A particle in a convex heptagon

The vertices are A(0, 0), B(9, 0), C(9, 4), D(7, 5), E(5, 5), F(2, 4) and G(0, 3). Bound the lowest eigenvalue λ of the continuum −∇² with hard walls.

Bounds are rounded outwards (lower ones down, upper ones up), and mean energies are rounded up. Gaps and errors come from the printed bounds.

Each side has a linear function d that vanishes on it, and a point's distance from it is d/|∇d|.

side | function | length | value at (11/2, 5/2) | length/distance
AB | d₁ = y | 9 | 5/2 | 18/5
BC | d₂ = 9 − x | 4 | 7/2 | 8/7
CD | d₃ = 17 − x − 2y | √5 | 13/2 | 10/13
DE | d₄ = 5 − y | 2 | 5/2 | 4/5
EF | d₅ = x + 10 − 3y | √10 | 8 | 5/4
FG | d₆ = x + 6 − 2y | √5 | 13/2 | 10/13
GA | d₇ = x | 3 | 11/2 | 6/11

The area is S = 39.5, the perimeter P = 25.634, and the last column adds up to Q = 8.8768. As d₁ + d₄ = 5, the inradius is R ≤ 5/(1 + 1) ≤ 2.500. With j = 2.4048255… the first zero of J₀, the classical inequalities for convex regions give:

name | inequality | bound
Hersch | λ ≥ (π/2R)² | 0.3947
Makai | λ ≥ (πP/4S)² | 0.2597
Faber–Krahn | λ ≥ πj²/S | 0.4599
Pólya–Szegő | λ ≤ j²Q/2S | 0.6499
Pólya | λ ≤ (πP/2S)² | 1.040

Next, |∇ψ|² = (∂yψ)² + (∂xψ)². The longest chords in these directions are 5×(0, 1) (between E and (5, 0)) and 9×(1, 0) (between G and (9, 3)). On a chord t×v, the squared derivative along v costs at least π²/t², so λ ≥ π²(1/25 + 1/81) ≥ 0.5166.

Barta's bound is the infimum of −∇²φ/φ for a positive φ. With φ = d₁ d₂ d₄^0.5 d₅^0.5 d₆^0.2 d₇^0.8 that ratio is

0.25/d₄² + 2.5/d₅² + 0.8/d₆² + 0.16/d₇² + 1/(d₁d₄) + 3/(d₁d₅) + 0.8/(d₁d₆) + 1/(d₂d₅) + 0.4/(d₂d₆) + 1.6/(d₂d₇) − 1.5/(d₄d₅) − 0.4/(d₄d₆) − 1.4/(d₅d₆) − 0.8/(d₅d₇) − 0.32/(d₆d₇).

Exact Bernstein coefficients on 29 triangles show it to be at least 0.442. At (5.4, 2.7), where d = (2.7, 3.6, 6.2, 2.3, 7.3, 6, 5.4), it is 0.4429. This bound is below Faber–Krahn's.

Crouzeix–Raviart elements prove λ₂ ≥ 1.00, so Temple's bound is mean − variance/(1.00 − mean). The trial states are d₁d₂d₃d₄d₅d₆d₇ times a polynomial. The mean energy and variance below belong to the polynomial that is best for Temple, and Rayleigh's upper bound has its own.

degree | terms | mean | variance | Temple | Rayleigh | gap/Rayleigh | time
0 | 1 | 1.277 | 2.54 | no bound | 1.277 | – | 6 ms
1 | 3 | 0.8419 | 0.329 | no bound | 0.8089 | – | 7 ms
2 | 6 | 0.7353 | 0.224 | no bound | 0.6987 | – | 9 ms
4 | 15 | 0.6850 | 0.18923 | 0.0842 | 0.6255 | 87% | 10 ms
6 | 28 | 0.6724 | 0.17426 | 0.1404 | 0.6006 | 77% | 20 ms
8 | 45 | 0.6669 | 0.1618 | 0.1811 | 0.5907 | 69% | 40 ms

Lehmann–Goerisch with 821 quintic finite-element functions gives 0.5832805 ≤ λ ≤ 0.5832809. Measured from the latter, Temple's error at degree 8 is about 54 times Rayleigh's. At F, with 171.9°, ψ grows as r^1.05, but these polynomials as r².